Bose–Hubbard model on the simple cubic lattice at filling 3/4

Each site of the infinite simple cubic lattice holds any number of bosons, n = b†b. A site has 6 neighbours.
H = −Σ_⟨ij⟩ K_ij + Σ u_i, with K_ij = b_i†b_j + h.c. and u = 4n(n − 1).
Bound e, the lowest energy per site at mean density ⟨n⟩ = 3/4.

Bounds and percentage ranges are rounded outwards (lower ends down, upper ends up). Gaps and other percentages come from the printed numbers.

Anderson's bound writes H as a sum of overlapping cluster Hamiltonians h, each at least its lowest level. A chemical potential handles the density: replacing u by v = u + 2.65n shifts e by 1.9875. Each h conserves N = Σ n, so small N can be diagonalized (levels at or near the minimum are rounded down, to certified floors). For the tail of large N, h is bounded by a sum of one-site floors, since ±K_ij ≤ n_i + n_j.
A bond has h = −K₁₂ + (1/6)(v₁ + v₂). On |1, 1⟩, |2, 0⟩ (symmetrized) it is [53/60, −2; −2, 133/60]. For N = 0…2 the lowest levels are 0, −0.5584, −0.5582. For whole n the floor is (2/3)n² − 1.225n ≥ 0.7n − 151/120 on each end, so h ≥ 0.7N − 151/60, which is at least −0.4167 from N = 3 on. So e ≥ −1.9875 + 3 × (−0.5584) ≥ −3.663.

For the star of bonds around a site, let h be 0.55u + 0.86n at the centre, plus the mean of 0.45u + 0.94n − 3K over its 6 neighbours. For N = 0…8 the lowest levels are 0, −0.766, −1.237, −1.555, −1.757, −1.8562, −1.855, −1.754, −1.55, and none is below −1.244 from there to N = 13. For whole n the floor is 2.2n² − 4.34n ≥ 0.85n − 2.99 on the centre and 0.3n² − (193/300)n ≥ 0.85n − 134/75 on each of 6 tips, so h ≥ 0.85N − 13.71, which is at least −1.81 from N = 14 on. The stars add up to H with u replaced by u + 1.8n, so e ≥ −1.35 − 1.8562 ≥ −3.207.

Trial states bound e from above. The best Gutzwiller product of one-site states that was found has probabilities P(0), P(1), … ≈ 0.375, 0.508, 0.110, 0.007, <0.001, … with |⟨b⟩| = 0.82. From its unrounded amplitudes, on-site energy 1.06 and hopping −4.048 give e ≤ −2.988. Products of clusters of 2 sites, holding 1/6 of the bonds, give −2.995. Those of 4 sites, holding 1/3 of the bonds, give −3.003.

In the table, a cluster's bonds first have equal weights within a class, each with its share of its ends. Then each u, n and bond gets its own weight. The chemical potential is optimized for every entry. Sectors up to the listed N are certified one by one, on symmetric states, which hold the lowest level by Perron–Frobenius. A double star is a bond and every bond that touches it. An asterisk means that the tail's floor is reached, so a higher N could do better. Gaps from the reweighted bounds to −3.003 are relative to T = 4.05, the size of the hopping energy in the cluster product.
clusters | sites | N ≤ | states in the largest sector | e ≥ (equal) | e ≥ (reweighted) | gap | seconds
bonds | 2 | 24 | 13 | −3.663 | −3.663 | 16% | 0.06
4-rings | 4 | 7 | 20 | −3.423 | −3.423 | 10% | 0.03
two 4-rings on one bond | 6, 6 | 10 | 784 | −3.277 | −3.264 | 6.4% | 0.8
stars | 7 | 13 | 298 | −3.211 | −3.206 | 5.0% | 0.3
double stars | 12 | 22 | 142489 | −3.167* | −3.149* | 3.6% | 71

For the double stars, leaving the weights of n, of u or of the bonds unoptimized gives −3.150, −3.154 or −3.165. With all weights free, also making equivalent sites agree on every P(n) up to n = 4 adds nothing visible. Thus −3.149 ≤ e ≤ −3.003, and the Gutzwiller bound is too high by 0.37% to 4.0% of T.

With the hopping scaled by s, using reweighted stars:
s | e ≥ | Gutzwiller e ≤ | its largest |⟨b⟩|
1/4 | −0.490 | −0.393 | 0.60
1/2 | −1.259 | −1.098 | 0.75
3/4 | −2.196 | −2.001 | 0.80
5/4 | −4.253 | −4.016 | 0.83
3/2 | −5.321 | −5.070 | 0.84
2 | −7.492 | −7.218 | 0.85
As e is concave in s, the true hopping energy at s = 1 is at least (−7.492 + 3.003)/1 = −4.489 and at most (−3.003 + 1.259)/0.5 = −3.488.